BeB⁸⁺ at a bond length of 1.5: a lower bound from the local energy, built term by term

An electron moves around two fixed nuclei on the z axis: A, of charge 5, at z = −0.75, and B, of charge 4, at z = 0.75. The boron nucleus is A, not B. The electron's distances are a from A and b from B. E is the ground-state energy. In atomic units, without the constant Coulomb energy between A and B,
  H = −∇²/2 + V, with V = −5/a − 4/b.
A large variational calculation gives E ≈ −15.1803 (computed), and the continuum starts at 0. The task is to prove a lower bound without a basis set.

The configurations are |a − b| ≤ 1.5 ≤ a + b. Let c = (a² + b² − 2.25)/(2ab), the cosine of the angle between the directions to A and B. The lowest state is unique and has no nodes, so it is a function of a and b. With Δ = ∇²,
  |∇a|² = 1, |∇b|² = 1, ∇a·∇b = c, Δa = 2/a, Δb = 2/b.

The local energy of φ = exp(−S) is
  W = Hφ/φ = V + ΔS/2 − |∇S|²/2.
For any state ψ of this form, integration by parts gives ⟨ψ|H − W|ψ⟩ = ∫|∇ψ − ψ∇φ/φ|²/2 ≥ 0, so E ≥ inf W (Barta's inequality). Here S must be finite inside the region. It may have cusps, but no kink across a surface, which would add a delta function to W. W is concave in the coefficients of S, so optimizing them is a convex problem with one constraint for each configuration, and only a few constraints are active. Adding a multiple of f to S changes W at the rate Δf/2 − ∇S·∇f. It can raise the best bound by at most its coefficient times the sum of these rates, weighted by the active constraints' Lagrange multipliers. Limits are for ε → 0⁺. Where W diverges, the constraint is that its leading coefficient is not negative, and the rates are those of that coefficient. The rates use the printed coefficients. Multipliers and optimized values are only computed. The multipliers add up to 1, apart from those where W diverges, and negligible ones are left out. “Proved” means that W ≥ the bound, with its denominators cleared, was verified rigorously for all configurations by Bernstein subdivision. Proved bounds are rounded down, and the gaps and their percentages come from the bounds and E as printed.

Start with S = αa + βb, for which
  W = (α − 5)/a + (β − 4)/b − α²/2 − β²/2 − αβc.
With β = 4 and α = 5, E ≥ −41 is proved, which leaves a gap of 26 to the computed E.
At the optimum, the active constraints are:
  (1) a = 0.2, b = 1.7 (on the axis, on the side of A): W = −α²/2 − αβ − β²/2 + 5α + 10β/17 − 465/17, multiplier 1
  (2) a = 1.5 + ε, b = ε (at B): εW → β − 4, multiplier 8.4
  (3) a = ε, b = 1.5 + ε (at A): εW → α − 5, multiplier 4
Constraint (1) lies on a = b − 1.5, where
  W = (β − 4)/b − (α + β)²/2 + 2(α − 5)/(2b − 3).

Each new term comes from a scan of simple ones, with constants sized from the variational wave function. Every candidate in turn is added, with all the coefficients roughly optimized, and one is picked by how much of the gap it closes, with a penalty for a long Δf. The other candidates shown are sampled afterwards, favouring those that gain, but leaving out any that beat it or nearly tie. Pairs of the candidates shown are tried too, though some may be skipped. A pair is kept only if it looks clearly better than those tried that include the term picked and have no tiny coefficient. The search also tries dropping a term that it added earlier, or changing any constant in it. These tries are reported only when they are adopted.

Round 1. About 50 candidates are tried for a term γf, including these:
  f = (a − b)⁶, Δf = 12(a − b)⁵/a − 12(a − b)⁵/b + 60(1 − c)(a − b)⁴.
  f = ln(2 + (a − b)²), Δf = 4(a − b)/(a(2 + (a − b)²)) − 4(a − b)/(b(2 + (a − b)²)) + 4(1 − c)/(2 + (a − b)²) + 8(a − b)²(c − 1)/(2 + (a − b)²)².
  f = a², Δf = 6. It makes ε²W → −2γ² at a = 1/ε + 1.5, b = 1/ε, so γ = 0.
  f = (a − b)², Δf = 12 − 4a/b − 4b/a − 4c.
  f = 1/(a² + b²), Δf = −2(9 − 2a² − 2b²)/(a² + b²)³.
  f = ln(2 + b), Δf = 2/(b(2 + b)) − 1/(2 + b)².
One more from the sample is left out, because its weighted sum of rates is unreliable.
With all the coefficients optimized again:
  f | rates at (1), (2), (3) | weighted sum | best γ | bound
  (a − b)⁶ | −200, −46, −46 | −770 | −0.047 | −19.6
  ln(2 + (a − b)²) | −3.1, −0.71, −0.71 | −12 | −2.7 | −15.5
  (a − b)² | −13, −3, −3 | −50 | −0.66 | −16.3
  1/(a² + b²) | 3.9, 0, 0 | 3.9 | no gain (meaning under about 1% of what is left to gain)
  ln(2 + b) | −2.3, 0.5, 0 | 1.9 | no gain
Keep ln(2 + (a − b)²), so that S = αa + βb + γ ln(2 + (a − b)²).
With γ = −2.8, β = 2.12 and α = 3.04, E ≥ −15.56 is proved, which leaves a gap of 0.38.
At the optimum, the active constraints are:
  (1) a = 0.384, b = 1.325 (on the side of A): multiplier 0.673
  (2) a = 0.103, b = 1.603 (on the axis, on the side of A): multiplier 0.32
  (3) a = 1.6, b = 0.1 (on the axis, on the side of B): W = −α²/2 − αβ − β²/2 + 5α/8 + 10β − 225γ/34 − 345/8, multiplier 0.007
Constraint (3) lies on a = 1.5 + b, where
  W = (17β − 12γ − 68)/(17b) − (α + β)²/2 + 2(17α + 12γ − 85)/(17(3 + 2b)).

Round 2. About 45 candidates are tried for a term δf, including these:
  f = ln(1 + ab), Δf = 2a/(b(1 + ab)) + 2b/(a(1 + ab)) + 2c/(1 + ab) − a²/(1 + ab)² − b²/(1 + ab)² − 2abc/(1 + ab)².
  f = ln(1 + a² + b²), Δf = (21 + 4a² + 4b²)/(1 + a² + b²)².
  f = ab/(1 + ab), Δf = −(9 − 12a² − 9ab − 12b² + 4a³b + 4ab³)/(4ab(1 + ab)³).
  f = (a − b)⁶.
With all the coefficients optimized again:
  f | rates at (1), (2), (3) | weighted sum | best δ | bound
  ln(1 + ab) | −1.9, 5.6, 6.1 | 0.56 | 0.094 | −15.52
  ln(1 + a² + b²) | 1.68, −3.70, −3.69 | −0.079 | no gain
  ab/(1 + ab) | −1.5, 3.9, 4.3 | 0.27 | no gain
  (a − b)⁶ | 50, −410, −430 | −100 | −0.0018 | −15.39
Keep (a − b)⁶, so that S = αa + βb + γ ln(2 + (a − b)²) + δ(a − b)⁶.
With δ = −0.0018, γ = −2.7, β = 2.1 and α = 3.034, E ≥ −15.41 is proved, which leaves a gap of 0.23.
At the optimum, the active constraints are:
  (1) a = 0.297, b = 1.414 (on the side of A): multiplier 0.625
  (2) a = 0.131, b = 1.576 (on the side of A): multiplier 0.37
  (3) a = 1.6, b = 0.1 (on the axis, on the side of B): multiplier 0.005

Round 3. About 40 candidates are tried for a term ηf, including these:
  f = ln(10 + a² + b²), Δf = (129 + 4a² + 4b²)/(10 + a² + b²)².
  f = ab/(0.5 + ab), Δf = −(9 − 12a² − 18ab − 12b² + 8a³b + 8ab³)/(2ab(1 + 2ab)³).
  f = b²/(2 + b²), Δf = −4(b² − 6)/(2 + b²)³.
  f = ln(0.5 + a + b), Δf = 2/(a(0.5 + a + b)) + 2/(b(0.5 + a + b)) − 2(1 + c)/(0.5 + a + b)².
With all the coefficients optimized again:
  f | rates at (1), (2), (3) | weighted sum | best η | bound
  ln(10 + a² + b²) | 0.40, −0.46, −0.95 | 0.075 | 0.88 | −15.336
  ab/(0.5 + ab) | −2.4, 0.40, 4.5 | −1.3 | −0.012 | −15.383
  b²/(2 + b²) | 0.38, −0.92, 0.97 | −0.098 | −0.46 | −15.371
  ln(0.5 + a + b) | −0.20, −0.32, −0.25 | −0.24 | −0.31 | −15.326
Keep ln(0.5 + a + b), so that S = αa + βb + γ ln(2 + (a − b)²) + δ(a − b)⁶ + η ln(0.5 + a + b).
With η = −0.3, δ = −0.0018, γ = −2.65, β = 2.205 and α = 3.2, E ≥ −15.332 is proved, which leaves a gap of 0.15.
At the optimum, the active constraints are:
  (1) a = 0.38, b = 1.5 (on the side of A): multiplier 0.82
  (2) a = 0.203, b = 1.648 (on the side of A): multiplier 0.1
  (3) a = 0.0275, b = 1.4725 (between A and B, on the side of A): multiplier 0.06
  (4) a = 0.2, b = 1.3 (between A and B, on the side of A): multiplier 0.02
  (5) a = 1.5 + ε, b = ε (at B): εW → β − 12γ/17 − 729δ/16 + η/2 − 4, multiplier 0.05
Constraint (3) lies on a = 0.75 + 0.5ℓ, b = 0.75 − 0.5ℓ for some ℓ, where
  W = 60δℓ⁴ + 4γ/(2 + ℓ²) + 8γℓ/((2 + ℓ²)(3 + 2ℓ)) − 8γℓ/((2 + ℓ²)(3 − 2ℓ)) − 8γℓ²/(2 + ℓ²)² + 2(2α + η − 10)/(3 + 2ℓ) + 24δℓ⁵/(3 + 2ℓ) + 2(2β + η − 8)/(3 − 2ℓ) − 24δℓ⁵/(3 − 2ℓ) − (α − β + 12δℓ⁵ + 4γℓ/(2 + ℓ²))²/2.

Round 4. About 30 candidates are tried for a term ζf, including these:
  f = ab/(0.5 + ab).
  f = ab/(0.2 + ab), Δf = −5(9 − 12a² − 45ab − 12b² + 20a³b + 20ab³)/(4ab(1 + 5ab)³).
  f = (a − b)²/(0.5 + (a − b)²), Δf = (9 − 66a² + 132ab − 66b² + 8a⁴ − 32a³b + 48a²b² − 32ab³ + 8b⁴)/(ab(1 + 2a² − 4ab + 2b²)³).
  f = ln(0.5 + (a − b)²), Δf = 4(a − b)/(a(0.5 + (a − b)²)) − 4(a − b)/(b(0.5 + (a − b)²)) + 4(1 − c)/(0.5 + (a − b)²) + 8(a − b)²(c − 1)/(0.5 + (a − b)²)².
With all the coefficients optimized again:
  f | rates at (1), (2), (3), (4), (5) | weighted sum | best ζ | bound
  ab/(0.5 + ab) | −2.5, −3.0, 71, −0.92, 3 | 2.0 | no gain
  ab/(0.2 + ab) | −2.3, −4.4, 130, −2.0, 7.5 | 5.8 | no gain
  (a − b)²/(0.5 + (a − b)²) | 0.24, −0.76, −6.3, 0.66, −0.20 | −0.25 | −0.41 | −15.259
  ln(0.5 + (a − b)²) | 2.3, −3.6, −30, 5.6, −1.1 | −0.22 | −0.29 | −15.284
Keep (a − b)²/(0.5 + (a − b)²), so that S = αa + βb + γ ln(2 + (a − b)²) + δ(a − b)⁶ + η ln(0.5 + a + b) + ζ(a − b)²/(0.5 + (a − b)²).
With ζ = −0.4, η = −0.3, δ = −0.0029, γ = −2.5, β = 2.202 and α = 3.187, E ≥ −15.262 is proved, which leaves a gap of 0.082.
The search went further, but those steps are left out, as each gained little or was not proved.

In all, S = 3.187a + 2.202b − 2.5 ln(2 + (a − b)²) − 0.0029(a − b)⁶ − 0.3 ln(0.5 + a + b) − 0.4(a − b)²/(0.5 + (a − b)²)
gives E ≥ −15.262. The gap is 0.32% of the first one, and 0.54% of the binding energy. Optimized, all the terms give −15.259, and leaving out one that was added earlier would give:
  without ln(2 + (a − b)²): −18.2
  without (a − b)⁶: −15.47
  without ln(0.5 + a + b): −15.328